A particle in a floor plan of seven rectangles

A · · ·
B C · ·
D E F G

The columns are 1, 2, 2 and 4 wide, and the rows, from the top, 1, 1 and 1 high. Bound the lowest eigenvalue λ of the continuum −∇² in the lettered region, with ψ = 0 on its walls. How is the kinetic energy shared between the directions?

Bounds, including the ranges in percent, are rounded outwards (lower ones down, upper ones up). Gaps and those ranges come from the printed bounds.

Enlarging the region lowers λ, so the enclosing 9×3 box gives λ ≥ π²(1/81 + 1/9) ≥ 1.218. Rounding it into a disc of the same area 13 also lowers it (Faber–Krahn), so λ ≥ 2.4048²π/13 ≥ 1.397. Along a wall-to-wall chord of length ℓ, the kinetic energy is at least π²/ℓ² per unit probability. Summed over the axis-parallel chords through a point, 1/ℓ² is 1/81 + 1/9 = 10/81 in D; 1/9 + 1/9 = 2/9 in B; 1/81 + 1/4 = 85/324 in E; 1/9 + 1/4 = 13/36 in C; 1/81 + 1 = 82/81 in F and G; 1/9 + 1 = 10/9 in A. So λ ≥ 10π²/81 ≥ 1.218.

The inscribed 3×2 rectangle BCDE gives λ ≤ 13π²/36 ≤ 3.565. A better trial state mixes the normalized ground states of three rectangles, each extended by zero: u₁ on BCDE (3×2, level 3.565), u₂ on DEFG (9×1, level 9.992) and u₃ on ABD (1×3, level 10.97). Where they overlap, (∫uᵢuⱼ, ∫∇uᵢ·∇uⱼ) is (0.214, 0.557) for u₁u₂; (0.290, 0.637) for u₁u₃; (0.0263, 0.0321) for u₂u₃. These are rounded to the safe side, and ψ = 50u₁ + 2u₂ + 3u₃ has ∫ψ² ≥ 2643.1156 and ∫|∇ψ|² ≤ 9354.0832, so λ ≤ 3.540.

Hersch's method gives each shared edge its own number p, and adds p∫ψ² over that edge to the energy on one side and −p∫ψ² on the other, which changes nothing in total. Each rectangle then separates into intervals with these Robin coefficients at their ends (∞ at walls), and λ is at least the lowest rectangle's level. The table gives each interval's two coefficients and its ground state, with rounded constants and coordinates measured within the rectangle, and adds up the exact levels, each rounded down.

rectangle | x ends: ground state | y ends: ground state | level ≥
A | (∞, ∞): sin(πx) | (−2.58, ∞): sinh(2.55(1−y)) | 9.869 − 6.496 = 3.373
B | (∞, −0.34): sin(1.32x) | (0.18, 2.58): sin(1.26(1−y) + 0.45) | 1.738 + 1.584 = 3.322
C | (0.34, ∞): sin(0.956(2−x)) | (−0.03, ∞): sin(1.55(1−y)) | 0.914 + 2.407 = 3.321
D | (∞, −0.55): sin(1.11x) | (∞, −0.18): sin(1.45y) | 1.234 + 2.093 = 3.327
E | (0.55, 2.55): sin(0.893(2−x) + 0.34) | (∞, 0.03): sin(1.59y) | 0.797 + 2.527 = 3.324
F | (−2.55, 2.55): exp(−2.55x) | (∞, ∞): sin(πy) | −6.503 + 9.869 = 3.366
G | (−2.55, ∞): sinh(2.55(4−x)) | (∞, ∞): sin(πy) | −6.503 + 9.869 = 3.366

Hence λ ≥ 3.321, set by C. Subdividing tightens this. Each row below uses the optimal p on its grid for the lower bound, and Rayleigh–Ritz with piecewise biquadratic functions for the upper one. Graded parts grow as 1:3:5:… from both ends.

parts per side | numbers p | functions | lower | upper | gap/upper | time
1 | 7 | 15 | 3.324 | 3.477 | 4.4% | 7 ms
2 equal | 42 | 85 | 3.364 | 3.437 | 2.1% | 20 ms
4 equal | 196 | 393 | 3.393 | 3.429 | 1.0% | 20 ms
8 equal | 840 | 1681 | 3.409 | 3.426 | 0.50% | 60 ms
8 graded | 840 | 1681 | 3.4168 | 3.4240 | 0.21% | 80 ms
16 graded | 3472 | 6945 | 3.4215 | 3.4236 | 0.061% | 0.5 s

The certificate's 3.321 closes 95% of the gap between Faber–Krahn's 1.397 and the upper bound 3.4236.

Let T be the ground state's kinetic energy along the x axis. Multiplying that term by t is the same as dividing lengths along the axis by √t, and the new level is at most 3.4236 + (t − 1)T.

t | lower | upper | hence
0.25 | 2.4414 | 2.4460 | T ≤ 1.31
0.64 | 3.0276 | 3.0309 | T ≤ 1.10
0.81 | 3.2176 | 3.2209 | T ≤ 1.09
1.21 | 3.6370 | 3.6409 | T ≥ 1.01
1.44 | 3.8688 | 3.8731 | T ≥ 1.01
4 | 6.204 | 6.216 | T ≥ 0.926

With 3.4215 ≤ λ ≤ 3.4236, T is 29% to 32% of λ along x (the best trial state has 30.6%).